Three proposed lower bounds for masses 3/2, 1 and 4 and charges −1, −1/2 and 2

In the 3D continuum (ħ = 1), three particles with masses 3/2, 1 and 4 and charges −1, −1/2 and 2 have
H = p₁²/3 + p₂²/2 + p₃²/8 + 1/(2r₁₂) − 2/r₁₃ − 1/r₂₃.
E is the bottom of the spectrum at zero total momentum.
Test these claims.
(a) Give each attracted particle half of p₃²/8, for reduced masses 24/19 and 8/9, and drop the repulsion: E ≥ −(24/19)·2²/2 − (8/9)·1²/2.
(b) p₃² = (p₁ + p₂)² ≤ 2p₁² + 2p₂² decouples the particles, with masses 6/7 and 2/3. Dropping the repulsion, E ≥ −(6/7)·2²/2 − (2/3)·1²/2.
(c) With reduced masses the bare state is exp(−24r₁₃/11 − 0.8r₂₃), where ⟨r₁₂⟩ ≤ 2.027. Bazley's projection gives E ≥ −142/55 + min((1/2)/2.027, 0.3).

Final and intermediate bounds are rounded outwards (lower ones down, upper ones up) unless marked otherwise, with their coefficients rounded in the safe direction and the masses around a fixed centre up. Gaps come from the printed bounds.

1. A trial state. Any state's mean energy bounds E from above. Put r₁₂ = x + y, r₁₃ = x + z, r₂₃ = y + z, with volume r₁₂r₁₃r₂₃ dx dy dz. For the weight exp(−αx − βy − γz), let Π = αβγ. In units of 1/Π³, the overlap (the integral of 1) is 2(α + β + γ)(αβ + αγ + βγ) − 4Π, and the integral of 1/r₁₂ is 2α²β² + (α + β + γ)Π. By parts, ψ = e^(−F) has ⟨p²⟩ = ⟨∇²F⟩/2. Take ψ = exp(−7r₁₃ − 3r₂₃/2).
ψ² has (α, β, γ) = (14, 3, 17), Π = 714 and overlap 2·34·331 − 4·714 = 19652. 1/r₁₂ gives 2·42² + 24276 = 27804, 1/r₁₃ gives 2·238² + 24276 = 137564 and 1/r₂₃ gives 2·51² + 24276 = 29478.
Then p₁² gives 7·137564 = 962948, p₂² gives (3/2)·29478 = 44217 and p₃² gives 7·137564 + (3/2)·29478 = 1007165. The kinetic energy is (1/3)·962948 + (1/2)·44217 + (1/8)·1007165 = 11255683/24 and the net attraction is −(1/2)·27804 + 2·137564 + 29478 = 290704.
Multiplying the exponents by λ gives ⟨H⟩ ≤ 23.8646λ² − 14.7925λ. At λ ≈ 0.3099, E ≤ −14.7925²/(4·23.8646) ≤ −2.2922.

2. A bound that holds. Since p₃² = (p₁ + p₂)² = 0.55p₁² − 11p₂²/9 + (20/9)(0.45p₁ + p₂)², the kinetic energy is at least that of masses 1.25 and 1.44 around a fixed centre. Without 1/(2r₁₂) the ground state is exp(−5r₁₃/2 − 1.44r₂₃), at −5/2 − 0.72 = −3.22, and the next level is 0.54 higher. The bare ground state has ⟨r₁₂⟩ = 3/5 + 3/2.88 − (3·(5/2)² + 7·(5/2)·1.44 + 3·1.44²)/(2·3.94³) ≤ 1.232, so by Cauchy–Schwarz 1/(2r₁₂) is at least (1/2)/1.232 times its projector. That lifts this one state and leaves the next level where it is.
E ≥ −3.22 + min((1/2)/1.232, 0.54) ≥ −2.8142.

3. The claims.
(a) comes to −2.9708 (rounded down), and is sound. The two atoms don't commute, but a sum of operators is at least the sum of their minima.
(b) comes to −2.0477 (rounded down), and is false: the trial state lies at least 0.2445 below it. That raises the kinetic energy, where a lower bound has to lower it.
(c) comes to about −2.3351, which the bounds here don't decide. The argument fails. That state isn't an eigenfunction without repulsion. The term (1/4)p₁·p₂ takes both signs, and a correlated state can make it negative.

Result: −2.8142 ≤ E ≤ −2.2922. Relative to the trial state's total binding, 2.2922, the gaps are 22.8% (Bazley) and 29.6% (claim (a)).